Three different atoms in a one-dimensional trap

Atoms A, B and C of masses 3, 2 and 6 move on a continuous line, each in a harmonic trap with ħ = ω = 1. Pairs repel by gδ(x − x′), with g(AB) = 0, g(AC) = 3 and g(BC) = 0.5. E is the second level of even parity of the internal motion, without the centre of mass's ½.

Bounds are rounded outwards (lower ones down, upper ones up). Gaps come from the printed numbers.

In mass-scaled coordinates this is a plane oscillator, where a pair of reduced mass μ makes a δ line of strength γ = g√μ: 3√2 = 4.2426 for AC and 0.5√(3/2) = 0.61237 for BC. Each ordering fills a wedge of angle φ, with cos²φ = (6/5) × 2/3² = 4/15 (58.91°) for BAC, cos²φ = (6/5) × (3/2)/2² = 9/20 (47.87°) for ABC and cos²φ = 2 × (3/2)/6² = 1/12 (73.22°) for ACB. Free levels are 1, 3, 3, 3, 5, 5, 5, 5, …, and hard cores on all three pairs give 1 + 180°/58.91° in BAC, so 3 ≤ E ≤ 4.056.

In the free states with (2, 0), (1, 1) and (0, 2) quanta along and across AB, √π V = 4.2426 × [[17/50, −0.0625, 22/75], [−0.0625, 44/75, 0.3752], [22/75, 0.3752, 43/75]] + 0.61237 × [[0.3537, −0.1231, 0.3712], [−0.1231, 297/400, −0.2287], [0.3712, −0.2287, 0.4037]] ≈ [[1.659, −0.341, 1.472], [−0.341, 2.944, 1.452], [1.472, 1.452, 2.680]], with eigenvalues 0.121, 2.654 and 4.509, so first order estimates 3 + 0.121/√π = 3.068.

Weinstein weakens each line by letting it act on only n Hermite modes. With G their free resolvent, each negative eigenvalue of 1/γ + G(ε) is a level lifted above ε. One mode for each line lifts this level by less than 0.01.

Rayleigh–Ritz with polynomials in each wedge's polar coordinates gives upper bounds. Gaps are relative to the shift from 3, about 0.0672.
n | trial functions | lower | upper | gap | time
1 | 7 | 3.00 | 3.63 | 938% | 40 ms
2 | 19 | 3.0666 | 3.0707 | 6.1% | 50 ms
4 | 61 | 3.067103 | 3.067161 | 0.086% | 70 ms
8 | 127 | 3.067146 | 3.067158 | 0.018% | 80 ms
16 | 271 | 3.0671544 | 3.0671577 | 0.0049% | 0.14 s
32 | 433 | 3.0671566 | 3.0671577 | 0.0016% | 0.35 s
So 3.0671566 ≤ E ≤ 3.0671577. Eight modes give 3.000 without AC (whose trial ⟨V⟩ is 0.008) and 3.000 without BC (whose trial ⟨V⟩ is 0.057).

The same methods enclose the other low levels of this symmetry.
level | free | bounds (lower at n = 8) | all cores hard
lowest | 1 | [2.01782, 2.01842] | 1 + 180°/73.22° ≈ 3.458 in ACB
third | 3 | [3.830265, 3.830306] | 1 + 180°/47.87° ≈ 4.760 in ABC
fourth | 3 | [3.9171, 3.9185] | 3 + 180°/73.22° ≈ 5.458 in ACB
fifth | 5 | [5.054521, 5.054543] | 1 + 360°/73.22° ≈ 5.917 in ACB
sixth | 5 | [5.154748, 5.154757] | 3 + 180°/58.91° ≈ 6.056 in BAC

Scaling all couplings:
g(AC), g(BC) | lower at n = 16 | upper
0.3, 0.05 | 3.0068152 | 3.0068153
1.5, 0.25 | 3.0339640 | 3.0339646
6, 1 | 3.127986 | 3.128001
30, 5 | 3.336711 | 3.336749